Pairing of 17 active electrons in levels of a periodic 6×6 tight-binding lattice: quasi-spin bounds

Above two frozen levels, the model keeps five levels at ε = 0, 1, 2, 3, 4 (in model units), with room for 4, 4, 10, 4, 4 time-reversed pairs. Of the 17 electrons, one in level 4 stays unpaired (seniority 1), and its fixed energy 3 is left out. With p_j pairs in level j, and S₊ = Σ S_j₊ creating a pair in any state,
H = 2 p₂ + 4 p₃ + 6 p₄ + 8 p₅ − G S₊S₋, G = 0.8.
Bound the lowest energy E in this sector.

Bounds are rounded outwards (lower ones down, upper ones up), and the terms that go into them to the safe side. Gaps come from the printed numbers, unless stated otherwise.

Blocking leaves Ω = 4, 4, 10, 3, 4 places for 8 pairs. The levels are quasi-spins 2, 2, 5, 3/2, 2, with S_j₊S_j₋ = p_j(Ω_j − p_j + 1). The Fermi sea p = (4, 4, 0, 0, 0) gives E ≤ 8 − 0.8·(4·1 + 4·1) = 1.6. The total quasi-spin is ≤ 25/2, so its Casimir gives S₊S₋ ≤ 8·18 = 144 and E ≥ 8 − 0.8·144 = −107.2. The state φ that attains 144 fills each level to 8/25, and has energy (8/25)·98 − 115.2 ≤ −83.8.

Pair vibrations (RPA). Close the lowest two levels, with eight pairs and energy 8. Let b = S_j₋/√Ω_j above and S_j₊/√Ω_j below. Then b†b is at most the number of excitations and [b, b†] ≤ 1, so Bogoliubov's sum of squares for true bosons, if stable, still bounds H from below. Give the bosons the coupling 0.06, and bound the other 0.74 of G by the Casimir. The modes solve
4/z + 4/(z − 2) + 10/(4 − z) + 3/(6 − z) + 4/(8 − z) = 1/0.06.
At z = 2.67 the left side is at most 1.499 + 5.971 + 7.519 + 0.901 + 0.751 < 1/0.06, so this chemical potential is stable, and the roots below that are ≤ 0.27 and 2.67. Their shifts from the closed levels give the zero-point energy, so E ≥ 8 − (0.27 − 0) − (2.67 − 2) − 0.74·144 ≥ −99.5.

Schur complement. The state φ draws 8 of 25 places without replacement, so its energy variance is (8·17/24)·[540/25 − (98/25)²] ≤ 35.33. Orthogonal to φ the quasi-spin is ≤ 23/2, so S₊S₋ ≤ 7·17 and H ≥ 8 − 0.8·119 = −87.2. The lower root of (−83.84 − E)(−87.2 − E) = 35.33 gives E ≥ −91.7.

Two-level pieces. Write H as a sum of four pieces, each with one step of the spectrum and a share of G, so that E is at least the sum of their minima. With q pairs above level k, a piece is tridiagonal in q, for two quasi-spins that Perron–Frobenius makes maximal.
k | piece | quasi-spins | q | lowest ≥
1 | 2 q − 0.2 S₊S₋ | 2, 21/2 | 4 to 8 | −16.03
2 | 2 q − 0.24 S₊S₋ | 4, 17/2 | 0 to 8 | −24.54
3 | 2 q − 0.208 S₊S₋ | 9, 7/2 | 0 to 7 | −26.29
4 | 2 q − 0.152 S₊S₋ | 21/2, 2 | 0 to 4 | −20.01
Piece 1 has diagonal (−7.2, −8.2, −8.4, −7.8, −6.4) and off-diagonal −0.2·(√340, 24, √630, √448). Shifted by 16.03, its pivots are 8.83, 6.29, 3.97, 1.88, 0.085 > 0.
Piece 3 has diagonal (−18.304, −16.928, −14.72, −11.68, −7.808, −3.104, 2.432, 8.8) and off-diagonal −0.208·(√616, √1008, √1170, √1120, 30, 24, √238). Shifted by 26.29, its pivots are 7.99, 6.02, 4.33, 2.92, 1.91, 2.81, 19.8, 35 > 0.
Piece 4 has diagonal (−17.024, −14.568, −11.504, −7.832, −3.552) and off-diagonal −0.152·(√448, √630, 24, √340). Shifted by 20.01, its pivots are 2.99, 1.98, 1.14, 0.489, 0.38 > 0.
Summing all four, E ≥ −86.87.

Barta. No off-diagonal element of H is positive, so E is at least the least local energy Hψ/ψ of any ψ > 0. With the amplitude Π x_j^p_j on each placement of the 8 pairs, Hψ/ψ = Σ 2ε_j p_j − G[8 + (Σ p_j/x_j)(Σ (Ω_j − p_j) x_j)]. For x = 1, 0.9042, 0.8106, 0.7369, 0.677, the five lowest of the 320 fillings p and the highest are
(0, 0, 5, 3, 0): 38 − 0.8·(8 + 10.2394·14.3778) ≥ −86.18
(4, 4, 0, 0, 0): 8 − 0.8·(8 + 8.4239·13.0247) ≥ −86.18
(4, 0, 4, 0, 0): 16 − 0.8·(8 + 8.9347·13.3991) ≥ −86.18
(0, 0, 8, 0, 0): 32 − 0.8·(8 + 9.8693·14.1567) ≥ −86.18
(0, 0, 1, 3, 4): 54 − 0.8·(8 + 11.2132·14.9122) ≥ −86.18
(1, 4, 0, 0, 3): 32 − 0.8·(8 + 9.8552·13.9937) ≥ −84.73
So E ≥ −86.18.

The projected BCS state (S₁₊ + 0.9 S₂₊ + 0.81 S₃₊ + 0.74 S₄₊ + 0.67 S₅₊)⁸|blocked⟩/8! has a squared norm of about 51404, the t⁸ coefficient of (1 + t)⁴ (1 + 0.81 t)⁴ (1 + 0.6561 t)¹⁰ (1 + 0.5476 t)³ (1 + 0.4489 t)⁴. It has ⟨p⟩ ≈ 1.66, 1.45, 3.13, 0.822, 0.940 and, from unrounded values, Σ 2ε_j⟨p_j⟩ ≤ 27.8769 and ⟨S₊S₋⟩ ≥ 141.8356, so E ≤ 27.8769 − 0.8·141.8356 ≤ −85.591. Barta's least and greatest local energies Hψ/ψ for a converged ψ > 0 (320 components, 20 ms) give −85.593 ≤ E ≤ −85.592, with ⟨p⟩ ≈ 1.66, 1.45, 3.14, 0.815, 0.941. That upper bound is a gain of 87.192 on the sea, of which this projected state misses 0.0011%.

The column G = 0.8 gives the gap from each lower bound above to −85.592, as a share of that gain. The other two use their own gains, and retuned, unrounded bounds.
method | G = 0.2 | G = 0.8 | G = 3.2 | time
Casimir | 161% | 25% | 5.6% | <1 ms
bosons | 87% | 16% | 3.7% | 0.1 s
Schur | 130% | 7.0% | 0.043% | <1 ms
two-level pieces | 30% | 1.5% | 0.079% | 60 ms
Barta | 16% | 0.67% | 0.037% | 40 ms